Temple and Schur bounds for Mn₄ as a butterfly

All 4 sites are Mn³⁺ (s = 2). H = Σ J Sᵢ·Sⱼ over 5 bonds (model values, cm⁻¹):
J = −8 on 1–2
J = 5 on 2–3
J = 4 on 1–3, 1–4, 2–4
Bound E(S), the lowest energy of total spin S, and find the ground state's spin.

Bounds are rounded outwards (lower ones down, upper ones up), and the squared elements w and the terms of Schur's sum are rounded up. Errors and differences come from the printed numbers.

With S(…) summing spins, H is H₀ = −8 S₁·S₂ + 4 S(1,2)·S(3,4) plus V = S₂·S₃. If S(1,2) and S(3,4) have spins a and b, H₀ has Kambe's levels ε = −6 a(a+1) − 2 b(b+1) + 2 S(S+1) + 48. Also S₂·S₃ ≥ −2×(2 + 1) = −6.

By Weyl, a sector's nth level is at least its nth ε − 6; ρ is this bound for n = 2. Its first Kambe state has ⟨H⟩ = η ≥ E, where each bond of V adds J × projection factors × the dot product of the groups it joins. V's squared elements w to other states follow from 6j symbols, and only nonzero ones are listed. Temple gives E ≥ η − Σw/(ρ − η) if η < ρ. The Schur complement gives E ≥ L if L < ρ and Σ w/(ε − 6 − L) ≤ η − L.

S = 0, 5 multiplets: (a, b) = (4, 4) at ε = −112, (3, 3) at −48, (2, 2) at 0, (1, 1) at 32, …
  η = −112 + 1×(1/2)×(1/2)×(−20) = −117, and ρ = −54.
  To (3, 3) at −48: w < 1.28572
  Temple: E ≥ −117 − 1.28572/63 ≥ −117.02041.
  Schur: L = −117.02041 works, as 1.28572/63.02041 ≤ 0.0204017 ≤ 0.02041.

S = 1, 12 multiplets: (a, b) = (4, 4) at ε = −108, (4, 3) at −92, (3, 4) at −60, (3, 3) at −44, …
  η = −108 + 1×(1/2)×(1/2)×(−19) = −112.75, and ρ = −98.
  To (4, 3) at −92: w = 5/16 = 0.3125
  To (3, 4) at −60: w = 5/16 = 0.3125
  To (3, 3) at −44: w < 1.2054
  Temple: E ≥ −112.75 − 1.8304/14.75 ≥ −112.8741.
  Schur: L = −112.797 works, as 0.3125/14.797 + 0.3125/46.797 + 1.2054/62.797 ≤ 0.02112 + 0.006678 + 0.019196 = 0.046994 ≤ 0.047.

Diagonalization certifies −117.0194853 ≤ E(0) ≤ −117.0194852. Errors from that upper end, relative to η − E ≈ −117 + 117.0194852 = 0.0194852, with Schur and Ritz keeping the lowest Kambe states exactly:
  Weyl: ≥ −118 (5032%)
  Temple: ≥ −117.02041 (4.7%)
  1 state: ≥ −117.02041 (4.7%), ≤ −117 (100%)
  2 states: ≥ −117.0194858 (<0.01%), ≤ −117.019474 (0.057%)
With the true second level, about −51.0637, in place of ρ, Temple's formula would give −117 − 1.28572/65.9363 ≈ −117.019499, an error of 0.071%.

For other spins Weyl gives E(2) ≥ −106 from (4, 4), E(3) ≥ −94 from (4, 4), E(4) ≥ −78 from (4, 4), and no less for the rest. So S = 0 is lowest, by between −112.797 + 117.0194852 = 4.2224852 and −112.75 + 117.0194853 = 4.2694853 cm⁻¹.